Fermions at fillings 3/8, 1/2 and 2/3 of the lowest Landau level, with V₁ = 1, V₃ = 1, V₅ = 0.5 and V₇ = 0.5

Spin-polarized fermions on the infinite plane are confined to the lowest Landau level, with ν particles per flux quantum. A pair with relative angular momentum m costs Vₘ, with V₁ = 1, V₃ = 1, V₅ = 0.5 and V₇ = 0.5, and all others zero. We bound e, the least energy per particle, in this projected model.

Bounds are rounded outwards: lower ones down, and upper ones (the trial states' energies) up. Gaps and percentages come from the printed numbers.

The guiding centres Rⱼ have a structure factor s = ⟨|Σⱼ exp(ik·Rⱼ)|²⟩/N ≥ 0, averaged over angles and without the mean density's peak. Write x = k² and [f] = ∫s f exp(−x/2) dx. A particle has on average aₘ = 2ν − 2(−1)ᵐ + [Lₘ] ≥ 0 partners of relative angular momentum m, with Laguerre's Lₘ(x). The statistics make aₘ = 0 for even m. Pairs of holes can't be negative in number either, so aₘ ≥ 8 − 4/ν for odd m. With U = L₁ + L₃ + 0.5L₅ + 0.5L₇ = 3 − 10x + (37/4)x² − (47/12)x³ + (5/6)x⁴ − (11/120)x⁵ + (7/1440)x⁶ − (1/10080)x⁷, e = ½ΣVₘaₘ = 3ν + 3 + [U]/2. Since s ≥ 0, any W ≤ U has [W] ≤ [U]. A certificate is a W whose moment the constraints bound from below. Interval arithmetic proves each inequality for all x > 0.

Those are the pair constraints. For three-fermion operators O, ⟨O†O + OO†⟩ ≥ 0 gives matrix conditions on the same unknowns. T2 is for a pair with odd m and a hole with angular momentum j about it, up to some m + j. Its diagonal is aₘ/4 + [ψ] ≥ 1, where ψ = 2(i!/(i + l)!) xˡ Lᵢ⁽ˡ⁾(x)² exp(−x/2), i = min(m, j) and l = |m − j|. T1 is for three particles, up to some total angular momentum, and starts with 3a₁ + a₃ ≥ 16 − 16/(3ν).

ν = 3/8. Use T2 for m = 1 and j = 1, with ψ = 2(1 − x)² exp(−x/2). The optimum with pair constraints alone violates it, with a₁/4 + [ψ] = 0.883.
W = −2.174L₀ + 0.25325L₁ − 1.104L₂ − 0.779L₄ − 0.322L₆ + 0.327L₇ − 0.076L₈ + 0.005L₁₀ + 0.001L₁₁ + 1.013ψ = −3.86875 + 5.26075x − 5.589x²/2 + 1.602x³/6 + 1.896x⁴/24 − 2.401x⁵/120 + 1.351x⁶/720 − 0.649x⁷/5040 + 0.314x⁸/40320 − 0.105x⁹/362880 + 0.016x¹⁰/3628800 − 0.001x¹¹/39916800 + 1.013ψ ≤ U

x | 0.5 | 1.3 | 2 | 5.2 | 7 | 11.2 | 15
U | −0.128 | −0.910 | −0.635 | −2.906 | −6.771 | −91.62 | −286
W | −1.505 | −0.911 | −0.915 | −2.910 | −7.670 | −91.66 | −314

So [W] = −9.0495 + 7.7375ν + 0.327a₇ + 0.001a₁₁ + 1.013(a₁/4 + [ψ] − 1), and e ≥ 4.125 − 3.07396875 = 1.05103125.

ν = 1/2. Use T2 for m = 1 and j = 1, with ψ = 2(1 − x)² exp(−x/2). The optimum with pair constraints alone violates it, with a₁/4 + [ψ] = 0.756.
W = −2.19L₀ + 0.265L₁ − 1.14L₂ − 0.81L₄ − 0.35L₆ + 0.29L₇ − 0.1L₈ + 1.06ψ = −4.035 + 6.125x − 7.96x²/2 + 5.69x³/6 − 2.91x⁴/24 + 1.61x⁵/120 − 1.12x⁶/720 + 0.51x⁷/5040 − 0.1x⁸/40320 + 1.06ψ ≤ U

x | 0.5 | 1.3 | 2 | 4.8 | 7 | 10.8 | 15
U | −0.128 | −0.910 | −0.635 | −2.604 | −6.771 | −77.63 | −286
W | −1.443 | −0.919 | −0.936 | −2.641 | −8.197 | −78.11 | −343

So [W] = −9.23 + 8.07ν + 0.29a₇ + 1.06(a₁/4 + [ψ] − 1), and e ≥ 4.5 − 2.5975 = 1.9025.

ν = 2/3.
W = −1.71L₀ − 0.83L₂ + 0.41L₃ − 0.43L₄ + 0.27L₅ − 0.12L₆ + 0.5L₇ = −1.91 − 1.98x + 9.22x²/2 − 16.49x³/6 + 16.62x⁴/24 − 10.05x⁵/120 + 3.38x⁶/720 − 0.5x⁷/5040 ≤ U

x | 0.5 | 1 | 1.6 | 4 | 6.8 | 10 | 15.6
U | −0.128 | −0.920 | −0.784 | −1.914 | −5.887 | −52.95 | −352
W | −2.050 | −1.415 | −0.797 | −2.840 | −5.949 | −56.66 | −354

So [W] = −109/30 + 0.41(a₃ − 2) + 0.27(a₅ − 2) + 0.5(a₇ − 2), and e ≥ 5 − 109/60 = 191/60.

Upper bounds come from Hartree–Fock states. Uniform occupation gives 2νΣVₘ, and each density wave adds its direct energy less its exchange. Laughlin's 1/p state has aₘ = 0 for m < p, so its energy is at most the largest that the constraints then allow.

State | ν = 3/8 | ν = 1/2 | ν = 2/3
uniform occupation | 2.25 | 3.000 | 4.000
stripes | 1.69 (period 6.4) | 2.513 (period 6.3) | 3.709 (period 6.4)
triangular Wigner crystal | 2.00 | 2.742 | 3.868 (of holes)
triangular crystal of 2-particle bubbles | 1.73 | 2.736 | 3.692 (of holes)
triangular crystal of 3-particle bubbles | 1.66 | 2.586 | 3.702 (of holes)
triangular crystal of 4-particle bubbles | 1.79 | 2.556 | 3.804 (of holes)
domains of Laughlin's 1/3 and 2/3 | 2.83 | 3.618 | 4.214

Optimized lower bounds follow, first from the pair constraints up to a given m, and last with one group of them left out.

Constraints | ν = 3/8 | ν = 1/2 | ν = 2/3 | Time
m ≤ 7 | 0.60 | 1.452 | 3.192 | 0.04 s
m ≤ 11 | 1.01 | 1.803 | 3.375 | 0.05 s
m ≤ 15 | 1.02 | 1.804 | 3.382 | 0.07 s
m ≤ 19 | 1.02 | 1.804 | 3.383 | 0.1 s
pairs and T1 to 15 | 1.02 | 2.077 | 3.383 | 0.3 s
pairs and T2 to 4 | 1.07 | 1.919 | 3.394 | 0.09 s
pairs and T2 to 10 | 1.15 | 2.096 | 3.443 | 0.5 s
pairs and T1 to 15 and T2 to 16 | 1.25 | 2.201 | 3.473 | 1.4 s
m ≤ 19 without aₘ ≥ 0 | 0.55 | 1.646 | 3.383 | –
m ≤ 19 without hole pairs | – | – | 3.097 | –

With gaps relative to the best trial energy:
At ν = 3/8, 1.25 ≤ e ≤ 1.66 (25%); T1 and T2 close 36% of the gap that pairs leave.
At ν = 1/2, 2.201 ≤ e ≤ 2.513 (12%); T1 and T2 close 56% of the gap that pairs leave.
At ν = 2/3, 3.473 ≤ e ≤ 3.692 (5.9%); T1 and T2 close 29% of the gap that pairs leave.

The first amplitudes at the relaxations' optima are uncertified, and 0 means under 0.0005.

m | 1 | 3 | 5 | 7
ν = 3/8: aₘ with pair constraints | 1.56 | 0 | 0.98 | 0
with T1 and T2 | 1.43 | 0.19 | 1.68 | 0.09
in the best trial state | 1.52 | 0.75 | 0.79 | 1.30
ν = 1/2: aₘ with pair constraints | 2.25 | 0 | 2.72 | 0
with T1 and T2 | 1.94 | 0.95 | 2.15 | 0.87
in the best trial state | 1.99 | 1.29 | 1.57 | 1.92
ν = 2/3: aₘ with pair constraints | 2.65 | 2.00 | 2.23 | 2.00
with T1 and T2 | 2.62 | 2.00 | 2.66 | 2.00
in the best trial state | 2.52 | 2.19 | 2.54 | 2.81